H₂⁺ in a hard spheroid

Let r₁ and r₂ be the distances from z = −1 and z = 1 on the axis. An electron is kept to r₁ + r₂ < 3, with ψ = 0 on the boundary and H = −½∇² − 1/r₁ − 1/r₂, in atomic units. Enclose E, the lowest level with L_z = 2, in the 3D continuum.

Bounds are rounded outwards (lower ones down, upper ones up), as are the least and greatest ratios before they are added. Gaps come from the printed numbers.

Removing the wall and merging the charges gives E ≥ −2/9.

With ξ, η = (r₁ ± r₂)/2 and ψ = (x + iy)² f(ξ)g(η), 2r₁r₂(H − ε)ψ/ψ = α(ξ) + β(η), where
  αf = (1 − ξ²)f″ − 6ξf′ − (2εξ² + 4ξ)f,
  βg = (η² − 1)g″ + 6ηg′ + 2εη²g.
For positive f and g that vanish at the wall, min α + min β ≥ 0 proves E ≥ ε, and max α + max β ≤ 0 proves E ≤ ε, since (H − ε)ψ/ψ then has one sign (Barta). Put ξ = 1 + ½t in f and η = 1 − 2t in g, with derivatives in t from now on. When a quotient's numerator and denominator are expanded in t^j(1 − t)^(n − j), it is a weighted mean of the ratios of their coefficients.

At ε = 9:
  αf = −(4t + t²)f″ − (12 + 6t)f′ − (22 + 20t + 4.5t²)f, and a finite α needs f″(1) = −(18/5)f′(1),
  f = (1 − t)(18 − 17t + 4t²) = 18 − 35t + 21t² − 4t³,
  α = (24 − 28t + 75t² − 3.5t³ − 18t⁴)/(18 − 17t + 4t²),
  with ratios 24/18 ≈ 1.333, 68/55 ≈ 1.236, 135/61 ≈ 2.213, 158.5/29 ≈ 5.466, 49.5/5 ≈ 9.900.
  βg = −(t − t²)g″ − (3 − 6t)g′ + (18 − 72t + 72t²)g,
  g = 1 + 4t − 2t² − 2t³ − t⁴ + t⁵,
  β = (6 + 40t − 250t² + 372t³ − 89t⁴ − 4t⁵ − 144t⁶ + 72t⁷)/(1 + 4t − 2t² − 2t³ − t⁴ + t⁵),
  with ratios 6/1 ≈ 6.000, 82/11 ≈ 7.455, 116/43 ≈ 2.698, −68/83 ≈ −0.819, −91/86 ≈ −1.058, 187/47 ≈ 3.979, 101/12 ≈ 8.417, 3/1 ≈ 3.000.
Since 1.23 − 1.06 > 0, E ≥ 9.

At ε = 12:
  αf = −(4t + t²)f″ − (12 + 6t)f′ − (28 + 26t + 6t²)f,
  f = (1 − t)(37 − 36t + 9t²) = 37 − 73t + 45t² − 9t³,
  α = (−160 − 80t + 246t² − 18t³ − 54t⁴)/(37 − 36t + 9t²),
  with ratios −160/37 ≈ −4.324, −720/112 ≈ −6.429, −954/123 ≈ −7.756, −406/58 ≈ −7.000, −66/10 ≈ −6.600.
  βg = −(t − t²)g″ − (3 − 6t)g′ + (24 − 96t + 96t²)g,
  g = 1 + 7t + 11t² − 18t³ − 36t⁴ + 54t⁵ − 18t⁶,
  β = (3 + 26t + 112t² − 384t³ − 1266t⁴ + 6588t⁵ − 10260t⁶ + 6912t⁷ − 1728t⁸)/(1 + 7t + 11t² − 18t³ − 36t⁴ + 54t⁵ − 18t⁶),
  with ratios 3/1 ≈ 3.000, 50/15 ≈ 3.333, 378/88 ≈ 4.295, 1002/251 ≈ 3.992, −386/354 ≈ −1.090, 1002/251 ≈ 3.992, 378/88 ≈ 4.295, 50/15 ≈ 3.333, 3/1 ≈ 3.000.
Since −4.32 + 4.30 < 0, E ≤ 12.

Polynomials fitted to flatten α and β do better, and are checked exactly. Numerical solutions guide the fits and each ε. The ranges are taken at ε ≈ E, and gaps are relative to the rise 10.9 above the free level for charge 2.
degree | range of α | range of β | lower | upper | relative gap | seconds
2 | 32 | 6.3 | 7 | 23 | 1.5 | 0.2
3 | 1.1 | 6.3 | 9.6 | 14.9 | 0.49 | 0.2
4 | 0.71 | 0.91 | 10.39 | 11.06 | 0.061 | 0.2
6 | 0.0045 | 0.073 | 10.648 | 10.678 | 0.0028 | 0.2
8 | 1.6e-5 | 0.0037 | 10.6611 | 10.6626 | 1.4e-4 | 0.2
11 | 2.0e-9 | 1.3e-4 | 10.661822 | 10.661870 | 4.4e-6 | 0.2
15 | 5.2e-14 | 6.5e-8 | 10.661845876 | 10.661845901 | 2.3e-9 | 0.3
α and β approach the separation constants −2.417 and 2.417 (uncertified).

Varying the wall's ξ:
wall's ξ | lower | upper
1.35 | 16.666083 | 16.666084
1.5 | 10.661845 | 10.661846
1.7 | 6.725330 | 6.725331
1.9 | 4.609768 | 4.609769